Intermediate Hamiltonians for a donor with a Gaussian central cell in two dimensions

In the continuum in two dimensions, H = −½∇² + V(r) in atomic units, with V(r) = −1/r − 8e^(−r²). Bound the lowest level E with m = 0 and with |m| = 1, by splitting off a solvable Coulomb Hamiltonian H₀ and projecting the rest on N functions. Errors, in brackets, are relative to the binding energy.

Bounds are rounded outwards (lower ones down, upper ones up), and the Sturmians' κ and Z in the safe direction. Errors come from the printed numbers.

Write H = H₀ + W with W > 0. By Cauchy–Schwarz, W ≥ Σ|i⟩(B⁻¹)ᵢⱼ⟨j| for any N functions, where Bᵢⱼ = ⟨i|1/W|j⟩. Bazley takes H₀'s lowest eigenstates, so the levels are bounded below by those of an N×N matrix, but capped at the first level of H₀ that is left out. Ritz's upper bound uses ⟨i|W|j⟩ in place of B⁻¹. Integrals and eigenvalues are enclosed in interval arithmetic, and errors are measured from the middle of a validated node count's interval. The tables give that matrix's lowest eigenvalue, the cap, and the resulting bounds.

For m = 0, −8.6133029 < E < −8.6133028, and the next level is between −1.644 and −1.643. The base potential −4.8/r leaves W = 3.8/r − 8e^(−r²). H₀'s levels begin −46.08, −5.12 and −1.8432, and its first two reduced radial functions are √r e^(−48r/5) and (1 − 32r/5)√r e^(−16r/5). In the first, ⟨1/W⟩ ≈ 0.0434055, whose inverse 23.0386 replaces ⟨W⟩ ≈ 65.0868. For N = 2, with normalized functions, B ≈ [[0.04340548, −0.04114762], [−0.04114762, 1.115955]] and B⁻¹ ≈ [[23.8730, 0.880249], [0.880249, 0.928550]].
N | matrix's lowest | cap | lower | Ritz | lower, next level
1 | −23.04 | −5.12 | −23.1 (168%) | 19.1 (322%) | −5.12 (212%)
2 | −22.25 | −1.8432 | −22.3 (159%) | −6.10 (29%) | −4.15 (153%)
3 | −22.09 | −1152/1225 | −22.1 (157%) | −6.24 (28%) | −4.15 (153%)
4 | −22.04 | −128/225 | −22.1 (157%) | −6.29 (27%) | −4.15 (153%)
6 | −22.00 | −1152/4225 | −22.0 (155%) | −6.32 (27%) | −4.15 (153%)

Bound Coulomb states are not complete, but the Sturmians Sₙ, which are √r e^(−κr) times Laguerre polynomials orthonormal in the weight 1/r, are. With a base −Z/r, they make H₀ + ½κ² diagonal, with entries κ(n + 0.5) − Z for n = 0, 1, …. Projecting W on Sₙ/r then proves E ≥ −½κ² if that diagonal plus B⁻¹ is positive, and no omitted entry is negative. Any Z ≥ 4.5 keeps W positive, and Z is taken about as large as the omitted entries allow. The Ritz column uses its own κ, at which −½κ² is its result. For N = 1, κ = 4.1597 and Z = 6.2 give the entries −4.12015 and 0.03955, and B⁻¹ ≈ 4.120187 lifts the first to 0.000037. For N = 2, κ = 4.1519 and Z = 10.3 give the entries −8.22405, −4.07215 and 0.07975. Then B ≈ [[0.1200692, −0.01255250], [−0.01255250, 0.1422036]], and the sum [[0.182054, 0.742018], [0.742018, 3.02552]] has determinant 0.00022.
N | κ | Z | lower | Sturmian Ritz | time
1 | 4.1597 | 6.2 | −8.652 (0.45%) | −7.52 (13%) | 40 ms
2 | 4.1519 | 10.3 | −8.6192 (0.068%) | −8.6037 (0.11%) | 0.1 s
3 | 4.15055 | 14.5 | −8.61354 (0.0028%) | −8.6041 (0.11%) | 0.2 s
4 | 4.15051 | 18 | −8.613367 (0.00074%) | −8.61282 (0.0056%) | 0.3 s
From below, one Sturmian beats the best result with six bound states.

For |m| = 1, −3.129231 < E < −3.129230, and the next level is between −0.2003 and −0.2002. With the base −4.8/r, H₀'s levels begin −5.12, −1.8432 and −1152/1225, and its first two reduced radial functions are r^(3/2) e^(−16r/5) and (1 − 32r/25)r^(3/2) e^(−48r/25). In the first, ⟨1/W⟩ ≈ 0.947464, whose inverse 1.05545 replaces ⟨W⟩ ≈ 2.72672. For N = 2, with normalized functions, B ≈ [[0.947464, −0.0498772], [−0.0498772, 0.638907]] and B⁻¹ ≈ [[1.05980, 0.0827352], [0.0827352, 1.57163]].
N | matrix's lowest | cap | lower | Ritz | lower, next level
1 | −4.065 | −1.8432 | −4.07 (30%) | −2.39 (24%) | −1.85 (824%)
2 | −4.062 | −1152/1225 | −4.07 (30%) | −2.59 (17%) | −0.941 (370%)
3 | −4.059 | −128/225 | −4.06 (30%) | −2.63 (16%) | −0.569 (184%)
4 | −4.058 | −1152/3025 | −4.06 (30%) | −2.65 (15%) | −0.381 (90%)
6 | −4.056 | −0.2048 | −4.06 (30%) | −2.67 (15%) | −0.297 (48%)

The deeper base −18/r, tuned for N = 6, has the levels −72, −25.92 and −648/49. In its lowest state, ⟨1/W⟩ ≈ 0.01080584, whose inverse 92.5426 replaces ⟨W⟩ ≈ 128.268. For N = 2, with normalized functions, B ≈ [[0.01080584, −0.004469607], [−0.004469607, 0.03591884]] and B⁻¹ ≈ [[97.5642, 12.1405], [12.1405, 29.3513]].
N | matrix's lowest | cap | lower | Ritz | lower, next level
1 | 20.54 | −25.92 | −26.0 (731%) | 56.3 (1900%) | −26.0 (12900%)
2 | −1.930 | −648/49 | −13.3 (325%) | −0.83 (73%) | −13.3 (6540%)
3 | −3.13912 | −8 | −8.00 (156%) | −3.113 (0.52%) | −8.00 (3900%)
4 | −3.1411 | −648/121 | −5.36 (71%) | −3.116 (0.42%) | −5.36 (2580%)
6 | −3.1413 | −2.88 | −3.142 (0.41%) | −3.118 (0.36%) | −2.88 (1340%)
The cap sets the lower bound on E at N = 1, 2, 3 and 4.

With Sturmians, the entries are κ(n + 1.5) − Z. For N = 1, κ = 2.556 and Z = 6.3 give the entries −2.466 and 0.09, and B⁻¹ ≈ 2.46626 lifts the first to 0.00026. For N = 2, κ = 2.5088 and Z = 8.7 give the entries −4.9368, −2.428 and 0.0808. Then B ≈ [[0.20242950, −0.0054946101], [−0.0054946101, 0.17204415]], and the sum [[0.0074776, 0.15791], [0.15791, 3.3895]] has determinant 0.00041.
N | κ | Z | lower | Sturmian Ritz | time
1 | 2.556 | 6.3 | −3.27 (4.5%) | −2.98 (4.8%) | 50 ms
2 | 2.5088 | 8.7 | −3.148 (0.60%) | −2.98 (4.8%) | 0.2 s
3 | 2.5028 | 11.2 | −3.1321 (0.092%) | −3.097 (1.0%) | 0.3 s
4 | 2.50216 | 13.7 | −3.1305 (0.041%) | −3.1260 (0.10%) | 0.4 s
6 | 2.501761 | 18 | −3.12941 (0.0057%) | −3.1275 (0.055%) | 0.7 s
From below, three Sturmians beat the best result with six bound states.